A Delsarte–Yudin test of an eigenspace embedding of the second subconstituent of the Hoffman–Singleton graph as a ground state of 1/r⁴ on S²⁰

N = 42 classical particles lie on the unit sphere in ℝ²¹, and r is the chord between two. The energy E sums 1/r⁴ over all 861 pairs, and E₀ is its minimum. The candidate is the vertices of the second subconstituent of the Hoffman–Singleton graph, which is distance-regular with intersection array {6, 5, 1; 1, 1, 6}, projected on the eigenspace 2 of its adjacency matrix and normalized.

Bounds are rounded outwards (lower ones down, upper ones up). Unlike other decimals, differences from a bound (also as percentages) use its printed value.

A vertex has 6, 30, 5 others at graph distances 1, 2, 3. The eigenvalue equation for the inner products t_i at distance i reads 6t₁ = 2, 1 + 5t₂ = 2t₁, t₁ + 4t₂ + t₃ = 2t₂, so they are 1/3, −1/15, −1/5. Their squares sum to 2 over all vertices, which confirms the dimension 42/2 = 21.

With t = x·y = 1 − r²/2, a pair has f(t) = 1/(2 − 2t)². The zonal polynomials of S²⁰ are P₁ = t, P₂ = (21t² − 1)/20, P₃ = (23t³ − 3t)/20, P₄ = (575t⁴ − 138t² + 3)/440, P₅ = (135t⁵ − 50t³ + 3t)/88, … Decimals are calculated from unrounded values, and then rounded.
t | partners n | f | P₂ | P₃ | P₄ | P₅
−1/5 | 5 | 25/144 | −1/125 | 13/625 | −1/275 | −19/6875
−1/15 | 30 | 225/1024 | −17/375 | 163/16875 | 607/111375 | −391/185625
1/3 | 6 | 9/16 | 1/15 | −1/135 | −53/4455 | −1/297
So E/N = ½ Σ n f = 49927/9216. The candidate's structure factors S_k = 1 + Σ n P_k are S₁ = 0, S₂ = 0, S₃ = 506/375, S₄ = 886/825, S₅ = 3724/4125, so it's a 2-design. Any configuration's S_k are sums of squares, and for h = Σ c_k P_k,
2E/N = 42c₀ − h(1) + Σ n (f − h) + Σ_(k≥1) c_k S_k.
A bound needs h ≤ f and c₁, c₂, … ≥ 0.

Interpolating f at its own −1/5, −1/5, −1/15, −1/15, 1/3, 1/3 gives Newton coefficients 25/144, 125/432, 15625/36864, 53125/98304, 75625/65536, 294375/131072, and h = 0.29475 + 0.68412 P₁ + (205775/193536) P₂ + (166625/105984) P₃ + (462275/376832) P₄ + (215875/147456) P₅. It proves E₀/N ≥ 3.037, and misses the candidate by (c₃S₃ + c₄S₄ + c₅S₅)/2 ≈ 2.38.

In an ideal 2-design, the 41 partners would have Σt = −1, Σt² = 1. Radau quadrature puts them at −1 and the root of t, with weights 1, 40. The divided differences of f at −1, 0, 0 are
order 0: 1/16, 1/4, 1/4
order 1: 3/16, 1/2
order 2: 5/16
Newton's products expand as
t + 1 = 1 + P₁
(t + 1)t = 1/21 + P₁ + (20/21) P₂
So h = 89/336 + (1/2) P₁ + (25/84) P₂. The slack f − h = (1/16)(t + 1)t²(7 − 5t)/(1 − t)² is nonnegative on [−1, 1). Hence E₀/N ≥ (42c₀ − h(1))/2 = (42 × 89/336 − 17/16)/2, and
5.031 ≤ E₀/N ≤ 5.418.

These bounds differ by 0.387, which is 58% of the 0.669 saved over random positions. Of the slack, 7.2% comes from t = −1/5, 6.5% from t = −1/15 and 86.3% from t = 1/3. The candidate is not a ground state: numerical descent reaches a verified E/N ≤ 5.032, which is below the candidate's E/N by 0.385, or 99% of the gap. So 5.031 ≤ E₀/N ≤ 5.032.

Lower degrees give 4.88 (degree 1, contacts at −0.024).